Casimir inequalities for a spin-(1, ½, 1, ½) Heisenberg strip with four sites, one triangle and one pentagon per cell

Each cell n ∈ ℤ has spins aₙ, bₙ, cₙ and dₙ of lengths 1, ½, 1 and ½ (ħ = 1), and

H = Σₙ [4 (aₙ·bₙ + cₙ·aₙ₊₁ + dₙ·dₙ₊₁) + aₙ·cₙ + bₙ·cₙ + cₙ·dₙ].

Bound the ground-state energy per cell, e, in exact rationals by adding angular momenta.

Bounds and percentage ranges are rounded outwards (lower ends down, upper ends up), but a fraction's decimal after ≈ is rounded to the nearest. The gap and percentages come from the printed bounds.

Averaged over n, let x = ⟨aₙ·bₙ⟩, y = ⟨aₙ·cₙ⟩, z = ⟨bₙ·cₙ⟩, u = ⟨cₙ·dₙ⟩, v = ⟨cₙ·aₙ₊₁⟩ and w = ⟨dₙ·dₙ₊₁⟩, so that e = 4x + y + z + u + 4v + 4w. A block here is two groups of spins, with one coupling inside each and one between them. The pairs in a group of total length A add up to [A(A + 1) − Σs(s + 1)]/2, and groups of lengths A ≥ B have a scalar product in [−B(A + 1), AB]. A block's lowest level is a linear inequality on the means, and a linear program combines these.

Single bonds give x ≥ −1, y ≥ −2, z ≥ −1, u ≥ −1, v ≥ −2 and w ≥ −3/4, so e ≥ −4 − 2 − 1 − 1 − 8 − 3 = −19.

Blocks of three spins:
- (a₁ + b₁ + c₁)² ≥ 3/4 (spin ½ or more) puts its three pairs' sum at or above (3/4 − 2×2 − 3/4)/2, so x + y + z ≥ −2 (the last optimum had −4).
- a₂·(c₁ + b₂) ≥ −1×(3/2 + 1), so x + v ≥ −5/2 (was −3).
- c₁·(d₁ + a₂) ≥ −1×(3/2 + 1), so u + v ≥ −5/2 (was −3).
- d₂·(d₁ + d₃) ≥ −½×(1 + 1), so w ≥ −1/2 (was −3/4).
Then e = (x + y + z) + 3(x + v) + (u + v) + 4w ≥ −2 − 15/2 − 5/2 − 2 = −14. An optimal point is x = −3/4, y = −5/4, z = 0, u = −3/4, v = −7/4, w = −1/2. Such blocks of four, five or six gain nothing in x, y, z, u, v and w alone.

Bring in the uncoupled p = ⟨cₙ·bₙ₊₁⟩, which must cancel in the end:
- With a₂ + b₂ of length ½ or 3/2, (c₁ + c₂)·(a₂ + b₂) + 2 a₂·b₂ is at least −3/2 − 2 = −7/2 or −9/2 + 1 = −7/2, so 2x + y + z + v + p ≥ −7/2.
- c₁·b₂ ≤ ½×1, so p ≤ 1/2.
Then e = (2x + y + z + v + p) + 2(x + v) + (u + v) + 4w − p ≥ −7/2 − 5 − 5/2 − 2 − 1/2 = −27/2 = −13.5. An optimal point is x = −1/2, y = −1/2, z = −1/2, u = −1/2, v = −2, w = −1/2, p = 1/2.

Bring in the uncoupled q = ⟨cₙ·cₙ₊₁⟩, which must cancel in the end:
- With c₁ + b₂ + c₂ of length ½, 3/2 or 5/2, 5 a₂·(c₁ + b₂ + c₂) + 2 (c₁·b₂ + c₁·c₂ + b₂·c₂) is at least −5 − 4 = −9, −25/2 − 1 = −27/2 or −35/2 + 4 = −27/2, so 5x + 5y + 2z + 5v + 2p + 2q ≥ −27/2.
- With c₁ + c₂ and a₂ + b₂ of lengths (0, ½), (0, 3/2), (1, ½), (1, 3/2), (2, ½) or (2, 3/2), 4 (c₁ + c₂)·(a₂ + b₂) + c₁·c₂ + 8 a₂·b₂ is at least −10, 2, −13, −7, −13 or −13, so 8x + 4y + 4z + 4v + 4p + q ≥ −13.
- c₁·(b₁ + d₁ + a₂) ≥ −1×(2 + 1), so z + u + v ≥ −3.
- With b₂ + c₂ of length ½ or 3/2, −3 c₁·(b₂ + c₂) + 2 b₂·c₂ is at least −3/2 − 2 = −7/2 or −9/2 + 1 = −7/2, so 2z − 3p − 3q ≥ −7/2.
- d₂·(d₁ + c₂ + d₃) ≥ −½×(2 + 1), so u + 2w ≥ −3/2.
Then e = (7/45)(5x + 5y + 2z + 5v + 2p + 2q) + (1/18)(8x + 4y + 4z + 4v + 4p + q) + (25/9)(x + v) + (2/9)(z + u + v) + (11/90)(2z − 3p − 3q) + (7/9)(u + 2w) + (22/9)w − (1/6)p ≥ −21/10 − 13/18 − 125/18 − 2/3 − 77/180 − 7/6 − 11/9 − 1/12 = −40/3 ≈ −13.3333. An optimal point is x = −1/2, y = −1/3, z = −1/2, u = −1/2, v = −2, w = −1/2, p = 1/2, q = 1/3.

All two-group blocks of up to six among nine consecutive spins (ordered a₁, b₁, c₁, d₁, a₂, …), with 32 unknowns, give e ≥ −13.1051 from 23 inequalities, a separate certificate that is not printed. The uncoupled p and q were picked with hindsight, by trying subsets of the means in this program's certificate.

From above, take products of blocks in which two groups at full length are coupled to their least total spin. The projection theorem gives the moments, and a bond between blocks has their product. Periods of 1 and 2 cells were searched.
- Single spins, repeated every two cells: point a₁, d₁, a₂ up and b₁, c₁, b₂, c₂, d₂ down. Then x = −1/2, y = −1, z = 1/2, u = (−1/2 + 1/2)/2 = 0, v = −1 and w = −1/4, so e ≤ −15/2 = −7.5.
- Pairs, repeated every two cells: couple c₁ with a₂ to a singlet, so that ⟨c₁·a₂⟩ = −2; likewise c₂ with a₃; couple d₁ with d₂ to a singlet, so that ⟨d₁·d₂⟩ = −3/4; point b₁, b₂ up. Then x = 0, y = 0, z = 0, u = 0, v = −2 and w = (−3/4 + 0)/2 = −3/8, so e ≤ −19/2 = −9.5.
- Up to five spins, repeated every two cells: couple c₁ + b₂ (spin 3/2) with a₂ to total spin ½, pointing up, so that ⟨c₁·a₂⟩ = −5/3, ⟨a₂·b₂⟩ = −5/6, ⟨cᶻ₁⟩ = 5/9, ⟨bᶻ₂⟩ = 5/18 and ⟨aᶻ₂⟩ = −1/3; likewise c₂ + b₃ with a₃, pointing up; couple d₁ with d₂ to a singlet, so that ⟨d₁·d₂⟩ = −3/4. Then x = −5/6, y = −5/27, z = 25/162, u = 0, v = −5/3 and w = (−3/4 + 0)/2 = −3/8, so e ≤ −934/81 ≈ −11.5309.

Numerically, locally translation-invariant density matrices on 9 spins certify e ≥ −12.263 (0.6 s for the best cluster tried), and a matrix-product state of bond dimension 32 certifies e ≤ −12.033 (1 s). The gap between the rational bounds −13.1051 (from all two-group blocks) and −934/81 is 1.57, about 13% of |e| ≈ 12.033. By the numerical bounds, the rational lower bound's own error is 53 to 69% of that gap.

The matrix-product state has x = −0.8111, y = 0.0026, z = −0.1377, u = −0.3076, v = −1.6682, w = −0.4184, p = 0.4912 and q = −0.0863 (uncertified). Its excess over −40/3 is the sum of each inequality's slack times its multiplier:

inequality | slack | multiplier | product
5x + 5y + 2z + 5v + 2p + 2q ≥ −27/2 | 1.6509 | 7/45 | 0.2568
8x + 4y + 4z + 4v + 4p + q ≥ −13 | 1.1765 | 1/18 | 0.0654
x + v ≥ −5/2 | 0.0207 | 25/9 | 0.0575
z + u + v ≥ −3 | 0.8865 | 2/9 | 0.1970
2z − 3p − 3q ≥ −7/2 | 2.0099 | 11/90 | 0.2457
u + 2w ≥ −3/2 | 0.3556 | 7/9 | 0.2766
w ≥ −1/2 | 0.0816 | 22/9 | 0.1995
p ≤ 1/2 | 0.0088 | 1/6 | 0.0015

These products, from the rounded means, add up to 1.3000.

With coupling J on the x, v and w bonds, e = Jx + y + z + u + Jv + Jw. Keep to coupled pairs. Other blocks then matter too:
- c₁·(a₁ + b₁ + d₁) ≥ −1×(2 + 1), so y + z + u ≥ −3.
- c₁·(a₁ + b₁ + d₁ + a₂) ≥ −1×(3 + 1), so y + z + u + v ≥ −4.

J | optimal x, y, z, u, v, w | e ≥
0 to 1/2 | 0, −3/2, −1/2, −1, −1, −1/4 | −3 − (5/4)J
1/2 to 2/3 | −1/2, −1, −1/2, −1, −3/2, −1/4 | −5/2 − (9/4)J
2/3 to 8 | −1/2, −1, −1/2, −1/2, −2, −1/2 | −2 − 3J